Frustrating spins 1 on a 9-site fragment of the kagome lattice

All 9 sites have spin s = 1. H = Σ J Sᵢ·Sⱼ over 11 bonds:
J = 3 on 3–4, 3–5
J = 1 on 1–3, 2–3, 4–6, 5–7, 6–8, 7–9
J = x on 1–2, 4–5, 8–9
As x rises from 0, bound the first point x* at which the ground state's total spin changes.

Bounds are rounded outwards (lower ones down, upper ones up), and the intercepts and slopes of the states' lines are rounded up. Percentages come from the printed bounds.

Write H = A + xB. For x ≤ 0, Lieb–Mattis applies to the sublattices {1,2,4,5,8,9} and {3,6,7}, of spins 6×1 = 6 and 3×1 = 3, so S = 3. Let E be the lowest energy with S = 3, and F that of the other 9 sectors. Certified diagonalization (0.5 s) gives, at x = 0:
S | multiplets | energy ≥ | slope ⟨B⟩ ≤
0 | 232 | −14.001 | 0.330
1 | 603 | −14.563 | 2.144
2 | 750 | −15.221 | 0.669
3 | 672 | −15.888 | 2.529
4 | 468 | −14.275 | 2.775
5 | 258 | −12.368 | 2.710
6 | 111 | −9.763 | 2.995
The 3 sectors left out have energy ≥ −6.870.

Split B into solvable pieces:
  S₁·S₂ ≥ −1×(1 + 1) = −2
  S₄·S₅ ≥ −1×(1 + 1) = −2
  S₈·S₉ ≥ −1×(1 + 1) = −2
So B ≥ −2 − 2 − 2 = −6. By Weyl, F ≥ −15.221 − 6x while E's state at x = 0 gives E ≤ −15.887 + 2.529x, so x* ≥ 0.666/8.529 ≥ 0.0780.

E and F are concave, so they lie above their chords and below their states' lines ⟨A⟩ + x⟨B⟩. The spin holds while one of E's lines is under F's chords, and has changed once one of F's lines is under E's chords. A coarse scan first finds the spin changed at x = 0.5, so start there.
x = 0.5: E ≥ −14.74 with line −15.73 + 1.982x, and F ≥ −15.212 (S = 1) with line −14.462 − 1.498x.
  −15.887 + 2.529x minus F's chord is −0.666 at 0 and 0.5895 at 0.5, so x* ≥ 0.5×0.666/1.2555 ≥ 0.26.
  −14.462 − 1.498x minus E's chord is 1.426 at 0 and −0.471 at 0.5, so x* ≤ 0.5×1.426/1.897 ≤ 0.38.
x = 0.3: E ≥ −15.166 with line −15.843 + 2.262x, and F ≥ −15.034 (S = 2) with line −15.207 + 0.581x.
  [0, 0.3] is safe: at worst, at 0.3, −15.164 < −15.034.
  −15.843 + 2.262x minus F's chord is −0.1304 at 0.3 and 0.5 at 0.5, so x* ≥ 0.3 + 0.2×0.1304/0.6304 ≥ 0.341.
  −14.462 − 1.498x minus E's chord is 0.2546 at 0.3 and −0.471 at 0.5, so x* ≤ 0.3 + 0.2×0.2546/0.7256 ≤ 0.371.
x = 0.38: E ≥ −14.9886 with line −15.8094 + 2.1603x, and F ≥ −15.0344 (S = 1) with line −14.4809 − 1.456x.
  −15.8094 + 2.1603x minus F's chord is −0.12731 at 0.3 and 0.045914 at 0.38, so x* ≥ 0.3 + 0.08×0.12731/0.173224 ≥ 0.3587.
  −14.4809 − 1.456x minus E's chord is 0.2483 at 0.3 and −0.04558 at 0.38, so x* ≤ 0.3 + 0.08×0.2483/0.29388 ≤ 0.3676.
x = 0.365: E ≥ −15.0212 with line −15.8169 + 2.1803x, and F ≥ −15.0125 (S = 1) with line −14.4828 − 1.451x.
  [0.3, 0.365] is safe: at worst, at 0.365, −15.021 < −15.013.
  −15.8169 + 2.1803x minus F's chord is −0.0085905 at 0.365 and 0.046014 at 0.38, so x* ≥ 0.365 + 0.015×0.0085905/0.0546045 ≥ 0.3673.
  −14.4828 − 1.451x minus E's chord is 0.008785 at 0.365 and −0.04558 at 0.38, so x* ≤ 0.365 + 0.015×0.008785/0.054365 ≤ 0.3675.

So 0.3673 ≤ x* ≤ 0.3675. The width is 0.054% of the lower end, and Weyl's bound reached 21% of that end. To first order in x, S = 2 would cross at (−15.221 + 15.888)/(2.529 − 0.669) ≈ 0.359. Classical spins start to cant near 0.209. Further diagonalization finds a ground state with S = 1 at x = 0.369 and 0.5; S = 0 at x = 1, 1.5, 2, 3 and 5; S = 1 at x = 10.